Bazley against Temple for masses 3, 1 and 50 and charges −1/2, −1 and 20

In the 3D continuum (ħ = 1), three particles with masses 3, 1 and 50 and charges −1/2, −1 and 20 have
H = p₁²/6 + p₂²/2 + p₃²/100 + 1/(2r₁₂) − 10/r₁₃ − 20/r₂₃.
E is the bottom of the spectrum at zero total momentum.

Final and intermediate bounds are rounded outwards (lower ones down, upper ones up), with the masses around a fixed centre rounded up. Gaps come from the printed bounds.

1. Bazley's projection. Since p₃² = (p₁ + p₂)² = p₁²/3 − p₂²/2 + (3/2)((2/3)p₁ + p₂)², the kinetic energy is at least that of masses 2.95 and 1.02 around a fixed centre. Without 1/(2r₁₂) the ground state is exp(−59r₁₃/2 − 20.4r₂₃), at −295/2 − 204 = −703/2, and the next level is 885/8 higher. That alone gives E ≥ −351.5. The bare ground state has ⟨r₁₂⟩ = 3/59 + 3/40.8 − (3·(59/2)² + 7·(59/2)·20.4 + 3·20.4²)/(2·49.9³) ≤ 0.09190, so by Cauchy–Schwarz 1/(2r₁₂) is at least (1/2)/0.09190 times its projector. That lifts this one state and leaves the next level where it is.
E ≥ −703/2 + min((1/2)/0.09190, 885/8) ≥ −346.060. It also shows that H's second level is at least −240.875.

2. Unscreened exponents. For ψ = exp(−28.3r₁₃ − 19.6r₂₃),
Hψ/ψ = −2024473/6000 − 1/(1500r₁₃) − 0.008/r₂₃ + 1/(2r₁₂) − 11.0936·cos θ, with θ the angle at 3.
1/r₁₃ has mean and standard deviation 28.3, and 1/r₂₃ has 19.6; cos θ has mean 0 and variance 1/3. These are independent. Particle 2's cloud has the potential 1/r − (19.6 + 1/r)e^(−39.2r), and ⟨1/r₁₂²⟩ = ∫k dk/((1 + k²/3203.56)(1 + k²/1536.64))².
⟨1/r₁₂⟩ = 28.3·19.6·(28.3² + 3·28.3·19.6 + 19.6²)/47.9³ ≈ 14.37945
⟨1/r₁₂²⟩ = 2·554.68²·1185.05/416.73² − 8·554.68⁴·ln(28.3/19.6)/416.73³ ≈ 355.2173, so Var(1/r₁₂) ≈ 148.45
⟨1/(r₁₂r₁₃)⟩ = 28.3²·19.6·67.5/47.9² ≈ 461.8083, so their covariance is about 54.870
⟨1/(r₁₂r₂₃)⟩ = 19.6²·28.3·76.2/47.9² ≈ 361.0626, so their covariance is about 79.225
⟨cos θ/r₁₂⟩ = 554.68²/47.9³ ≈ 2.7995
H's mean is −2024473/6000 − (1/1500)·28.3 − 0.008·19.6 + (1/2)·14.37945, between −330.399 and −330.398, so E ≤ −330.398. Its variance, about ((1/1500)·28.3)² + (0.008·19.6)² + 11.0936²/3 + (1/4)·148.45 − (1/1500)·54.870 − 0.008·79.225 − 11.0936·2.7995, is at most 46.44.
Temple's inequality, mean − variance/(second level − mean), gives E ≥ −330.399 − 46.44/(330.398 − 240.875) ≥ −330.918.

3. Screened exponents. For ψ = exp(−28r₁₃ − 19.4r₂₃),
Hψ/ψ = −2478377/7500 − 8/(75r₁₃) − 0.212/r₂₃ + 1/(2r₁₂) − 10.864·cos θ.
1/r₁₃ has mean and standard deviation 28, and 1/r₂₃ has 19.4.
⟨1/r₁₂⟩ = 28·19.4·(28² + 3·28·19.4 + 19.4²)/47.4³ ≈ 14.23058
⟨1/r₁₂²⟩ = 2·543.2²·1160.36/407.64² − 8·543.2⁴·ln(28/19.4)/407.64³ ≈ 347.8958, so Var(1/r₁₂) ≈ 145.39
⟨1/(r₁₂r₁₃)⟩ = 28²·19.4·66.8/47.4² ≈ 452.2073, so their covariance is about 53.751
⟨1/(r₁₂r₂₃)⟩ = 19.4²·28·75.4/47.4² ≈ 353.6520, so their covariance is about 77.579
⟨cos θ/r₁₂⟩ = 543.2²/47.4³ ≈ 2.7707
H's mean is −2478377/7500 − (8/75)·28 − 0.212·19.4 + (1/2)·14.23058, between −330.435 and −330.434, so E ≤ −330.434. Its variance, about ((8/75)·28)² + (0.212·19.4)² + 10.864²/3 + (1/4)·145.39 − (8/75)·53.751 − 0.212·77.579 − 10.864·2.7707, is at most 49.25.
Temple's inequality gives E ≥ −330.435 − 49.25/(330.434 − 240.875) ≥ −330.985.

4. Retuned exponents, aimed at Temple's bound. For ψ = exp(−28.2r₁₃ − 19.5r₂₃),
Hψ/ψ = −334.4199 − 0.036/r₁₃ − 0.11/r₂₃ + 1/(2r₁₂) − 10.998·cos θ.
1/r₁₃ has mean and standard deviation 28.2, and 1/r₂₃ has 19.5.
⟨1/r₁₂⟩ = 28.2·19.5·(28.2² + 3·28.2·19.5 + 19.5²)/47.7³ ≈ 14.3145
⟨1/r₁₂²⟩ = 2·549.9²·1175.49/414.99² − 8·549.9⁴·ln(28.2/19.5)/414.99³ ≈ 352.035, so Var(1/r₁₂) ≈ 147.13
⟨1/(r₁₂r₁₃)⟩ = 28.2²·19.5·67.2/47.7² ≈ 458.000, so their covariance is about 54.331
⟨1/(r₁₂r₂₃)⟩ = 19.5²·28.2·75.9/47.7² ≈ 357.704, so their covariance is about 78.571
⟨cos θ/r₁₂⟩ = 549.9²/47.7³ ≈ 2.7862
H's mean is −334.4199 − 0.036·28.2 − 0.11·19.5 + (1/2)·14.3145, between −330.423 and −330.422, so E ≤ −330.422. Its variance, about (0.036·28.2)² + (0.11·19.5)² + 10.998²/3 + (1/4)·147.13 − 0.036·54.331 − 0.11·78.571 − 10.998·2.7862, is at most 41.50.
Temple's inequality gives E ≥ −330.423 − 41.50/(330.422 − 240.875) ≥ −330.887.

Result: −330.887 ≤ E ≤ −330.434. Relative to the trial state's total binding, 330.434, the gaps are 6.4% (no repulsion), 4.7% (Bazley), 0.15% (Temple, unscreened exponents), 0.17% (Temple, screened exponents) and 0.14% (Temple, retuned exponents). A large basis gives −330.482 (uncertified), 0.405 above the lower bound and 0.048 below the upper. By Eckart's inequality, the ground state's weight in exp(−28r₁₃ − 19.4r₂₃) is at least (330.434 − 240.875)/(330.887 − 240.875) ≥ 0.9949.

Second case. Three particles with masses 3, 1 and 50 and charges −3/4, −1 and 20 have
H = p₁²/6 + p₂²/2 + p₃²/100 + 3/(4r₁₂) − 15/r₁₃ − 20/r₂₃.

1. Bazley's projection. Since p₃² = (p₁ + p₂)² = p₁²/2 − p₂² + 2((1/2)p₁ + p₂)², the kinetic energy is at least that of masses 2.92 and 1.03 around a fixed centre. Without 3/(4r₁₂) the ground state is exp(−43.8r₁₃ − 20.6r₂₃), at −657/2 − 206 = −1069/2, and the next level is 309/2 higher. That alone gives E ≥ −534.5. The bare ground state has ⟨r₁₂⟩ = 3/87.6 + 3/41.2 − (3·43.8² + 7·43.8·20.6 + 3·20.6²)/(2·64.4³) ≤ 0.08209, so by Cauchy–Schwarz 3/(4r₁₂) is at least (3/4)/0.08209 times its projector.
E ≥ −1069/2 + min((3/4)/0.08209, 309/2) ≥ −525.37. It also shows that H's second level is at least −380.

2. Unscreened exponents. For ψ = exp(−42.5r₁₃ − 19.6r₂₃),
Hψ/ψ = −15450773/30000 + 1/(60r₁₃) − 0.008/r₂₃ + 3/(4r₁₂) − 16.66·cos θ, with θ the angle at 3.
1/r₁₃ has mean and standard deviation 42.5, and 1/r₂₃ has 19.6; cos θ has mean 0 and variance 1/3. These are independent. Particle 2's cloud has the potential 1/r − (19.6 + 1/r)e^(−39.2r), and ⟨1/r₁₂²⟩ = ∫k dk/((1 + k²/7225)(1 + k²/1536.64))².
⟨1/r₁₂⟩ = 42.5·19.6·(42.5² + 3·42.5·19.6 + 19.6²)/62.1³ ≈ 16.3113
⟨1/r₁₂²⟩ = 2·833²·2190.41/1422.09² − 8·833⁴·ln(42.5/19.6)/1422.09³ ≈ 466.502, so Var(1/r₁₂) ≈ 200.44
⟨1/(r₁₂r₁₃)⟩ = 42.5²·19.6·81.7/62.1² ≈ 750.020, so their covariance is about 56.790
⟨1/(r₁₂r₂₃)⟩ = 19.6²·42.5·104.6/62.1² ≈ 442.843, so their covariance is about 123.14
⟨cos θ/r₁₂⟩ = 833²/62.1³ ≈ 2.8974
H's mean is −15450773/30000 + (1/60)·42.5 − 0.008·19.6 + (3/4)·16.3113, between −502.25 and −502.24, so E ≤ −502.24. Its variance, about ((1/60)·42.5)² + (0.008·19.6)² + 16.66²/3 + (9/16)·200.44 + 0.025·56.790 − 0.012·123.14 − 24.99·2.8974, is at most 133.4.
Temple's inequality, mean − variance/(second level − mean), gives E ≥ −502.25 − 133.4/(502.24 − 380) ≥ −503.35.

3. Screened exponents. For ψ = exp(−42r₁₃ − 19r₂₃),
Hψ/ψ = −495.75 − 0.16/r₁₃ − 0.62/r₂₃ + 3/(4r₁₂) − 15.96·cos θ.
1/r₁₃ has mean and standard deviation 42, and 1/r₂₃ has 19.
⟨1/r₁₂⟩ = 42·19·(42² + 3·42·19 + 19²)/61³ ≈ 15.8875
⟨1/r₁₂²⟩ = 2·798²·2125/1403² − 8·798⁴·ln(42/19)/1403³ ≈ 443.115, so Var(1/r₁₂) ≈ 190.70
⟨1/(r₁₂r₁₃)⟩ = 42²·19·80/61² ≈ 720.580, so their covariance is about 53.305
⟨1/(r₁₂r₂₃)⟩ = 19²·42·103/61² ≈ 419.695, so their covariance is about 117.83
⟨cos θ/r₁₂⟩ = 798²/61³ ≈ 2.8055
H's mean is −495.75 − 0.16·42 − 0.62·19 + (3/4)·15.8875, between −502.34 and −502.33, so E ≤ −502.33. Its variance, about (0.16·42)² + (0.62·19)² + 15.96²/3 + (9/16)·190.70 − 0.24·53.305 − 0.93·117.83 − 23.94·2.8055, is at most 186.6.
Temple's inequality gives E ≥ −502.34 − 186.6/(502.33 − 380) ≥ −503.87.

4. Retuned exponents, aimed at Temple's bound. For ψ = exp(−42.4r₁₃ − 19.4r₂₃),
Hψ/ψ = −3821609/7500 − 7/(375r₁₃) − 0.212/r₂₃ + 3/(4r₁₂) − 16.4512·cos θ.
1/r₁₃ has mean and standard deviation 42.4, and 1/r₂₃ has 19.4.
⟨1/r₁₂⟩ = 42.4·19.4·(42.4² + 3·42.4·19.4 + 19.4²)/61.8³ ≈ 16.17665
⟨1/r₁₂²⟩ = 2·822.56²·2174.12/1421.4² − 8·822.56⁴·ln(42.4/19.4)/1421.4³ ≈ 459.0600, so Var(1/r₁₂) ≈ 197.38
⟨1/(r₁₂r₁₃)⟩ = 42.4²·19.4·81.2/61.8² ≈ 741.5023, so their covariance is about 55.612
⟨1/(r₁₂r₂₃)⟩ = 19.4²·42.4·104.2/61.8² ≈ 435.3716, so their covariance is about 121.54
⟨cos θ/r₁₂⟩ = 822.56²/61.8³ ≈ 2.8666
H's mean is −3821609/7500 − (7/375)·42.4 − 0.212·19.4 + (3/4)·16.17665, between −502.32 and −502.31, so E ≤ −502.31. Its variance, about ((7/375)·42.4)² + (0.212·19.4)² + 16.4512²/3 + (9/16)·197.38 − 0.028·55.612 − 0.318·121.54 − 24.6768·2.8666, is at most 107.9.
Temple's inequality gives E ≥ −502.32 − 107.9/(502.31 − 380) ≥ −503.21.

Result: −503.21 ≤ E ≤ −502.33. Relative to the trial state's total binding, 502.33, the gaps are 6.4% (no repulsion), 4.6% (Bazley), 0.20% (Temple, unscreened exponents), 0.31% (Temple, screened exponents) and 0.18% (Temple, retuned exponents). A large basis gives −502.43 (uncertified). By Eckart's inequality, the ground state's weight in exp(−42r₁₃ − 19r₂₃) is at least (502.33 − 380)/(503.21 − 380) ≥ 0.9928.